Quantum bond vibrations in a C₁₉H₁₅⁺ skeleton with two six-membered rings and one seven-membered ring

In a Su–Schrieffer–Heeger model without Coulomb terms, 18 π electrons in all, each of spin ½, move on 19 carbon atoms, bonded along 1–2–3–4–5–6–7–8–9–10–11–12–13–3, 5–10, 6–14–15–16–17–18–19–14. The one-electron matrix h has −t on each of the 21 bonds, and each t is the coordinate of its own untruncated oscillator, with the potential (t − 1)²/κ and the quantum ω. In units of an unstrained bond's hopping, κ = 0.4 and ω = 0.05. Enclose the ground energy E, counted from the free oscillators' zero-point energy.

Bounds are rounded outwards (lower ones down, upper ones up), and both terms of a bond's energy are rounded so as to lower it. The tables' gaps come from the printed numbers.

At t = 1, det(x + h) = (x − 1)(x + 1)(x¹⁷ − 20x¹⁵ + 162x¹³ − 688x¹¹ − 2x¹⁰ + 1658x⁹ + 20x⁸ − 2293x⁷ − 70x⁶ + 1747x⁵ + 108x⁴ − 652x³ − 72x² + 87x + 16). The occupied Hückel levels are −2.421, −2.088, −1.854, −1.546, −1.249, −1.173, −1.000, −0.870, −0.573, which before rounding give −25.549. A Lewis structure that doubles 2–3, 4–5, 6–7, 8–9, 10–11, 12–13, 14–19, 15–16, 17–18, at t = 1.4, gives E ≤ −9·2.4 = −21.6.

At any geometry the electrons' energy is at least −tr|X| − μ, with X = h − μ, and tr|X| ≤ tr(A + XA⁻¹X)/2 for every matrix A > 0. That is quadratic in the t's, so H lies above a set of softened harmonic oscillators. For μ = 0 and a diagonal A, each atom adds −A/2. A bond gains −ct², with c the mean of 1/A on its two atoms, and its ground energy is −c/(1 − κc) + (ω/2)(√(1 − κc) − 1).
A = 1.9, as in McClelland's bound, gives E ≥ −19·0.95 − 21(0.6667 + 0.0028) = −32.1095. Better, take A = 1.4 on the one atom with one bond, 1.8 on the 13 atoms with two bonds and 2.2 on the five atoms with three bonds:
one bond of type 1–2: c = 40/63, 1 − κc = 47/63, energy −0.8511 − 0.0035
eight bonds of type 2–2: c = 5/9, 1 − κc = 7/9, energy −0.7143 − 0.003
nine bonds of type 2–3: c = 50/99, 1 − κc = 79/99, energy −0.633 − 0.0027
three bonds of type 3–3: c = 5/11, 1 − κc = 9/11, energy −0.5556 − 0.0024
So E ≥ −(1·1.4 + 13·1.8 + 5·2.2)/2 − 1·0.8546 − 8·0.7173 − 9·0.6357 − 3·0.558 = −31.8883.

From above, relaxing the bonds to t = 1 + κp, with p the bond order, moves the levels to −2.96, −2.60, −2.30, −1.93, −1.57, −1.45, −1.27, −1.14, −0.76, at an elastic cost of 3.219. From the unrounded levels, that determinant gives E ≤ −28.759, and mixing in states with one phonon and one electron–hole pair gives E ≤ −28.781 (50 ms). The unrounded levels' HOMO–LUMO gap goes from 0.786 to 1.042. The tables give upper minus lower bound relative to the upper bound's gain over Hückel, here 3.232. The choice A = |X|, with μ at the Fermi level, makes the inequality exact at one geometry. At the relaxed one its diagonal is 1.27, 1.70, 1.95, 1.53, 1.93, 1.89, 1.62, 1.68, 1.61, 1.95, 1.57, 1.67, 1.57, 1.96, 1.64, 1.70, 1.67, 1.70, 1.64. The first two rows are worked above, and each later bound is a separate certificate with a full matrix A.
A | E ≥ | gap
a number | −32.1095 | 103%
by number of bonds | −31.8883 | 96%
|X| with every t ≈ 1.24 | −28.891 | 3.4%
|X| at the relaxed geometry | −28.848 | 2.1%
optimized (0.1 s) | −28.847 | 2.0%

At the relaxed geometry the comparison potential touches the true one and is convex, so for classical nuclei that geometry is the global minimum (to 10⁻⁶ in energy). The optimized A leaves frequencies of 0.75 to 0.90 times ω. Against the determinant it loses 0.088, 0.47% of that in the potential's minimum and 99.53% in zero-point energy, while the phonon admixture gains 0.022. Uncertified:
bonds | Hückel p | relaxed t | mean t in the lower bound
1–2 | 0.90 | 1.37 | 1.37
2–3 | 0.42 | 1.15 | 1.15
3–4 | 0.60 | 1.25 | 1.25
3–13 | 0.57 | 1.23 | 1.23
4–5 | 0.58 | 1.23 | 1.23
5–6 | 0.51 | 1.20 | 1.20
5–10 | 0.49 | 1.20 | 1.19
6–7, 11–12 | 0.66 | 1.27 | 1.27
6–14 | 0.39 | 1.14 | 1.15
7–8 | 0.62 | 1.24 | 1.24
8–9 | 0.70 | 1.29 | 1.29
9–10 | 0.56 | 1.22 | 1.22
10–11 | 0.55 | 1.22 | 1.22
12–13 | 0.65 | 1.26 | 1.26
14–15, 14–19 | 0.61 | 1.25 | 1.25
15–16, 18–19 | 0.68 | 1.27 | 1.27
16–17, 17–18 | 0.66 | 1.26 | 1.26

one change | range of relaxed t | E ≥, relaxed A | E ≥, optimized A | E ≤ | gap
ω = 0.03 | as above | −28.812 | −28.812 | −28.772 | 1.2%
ω = 0.3 | as above | −29.286 | −29.272 | −28.876 | 12%
ω = 0.5 | as above | −29.637 | −29.600 | −28.939 | 19%
ω = 1 | as above | −30.514 | −30.385 | −29.063 | 38%
κ = 0.1 | 1.04 to 1.09 | −26.375 | −26.375 | −26.356 | 2.4%
κ = 0.2 | 1.07 to 1.18 | −27.200 | −27.199 | −27.164 | 2.2%
κ = 0.3 | 1.11 to 1.27 | −28.024 | −28.023 | −27.972 | 2.1%
κ = 1.2 | 1.37 to 2.14 | −35.441 | −35.439 | −35.273 | 1.7%
κ = 1.5 | 1.44 to 2.43 | −37.923 | −37.917 | −37.718 | 1.6%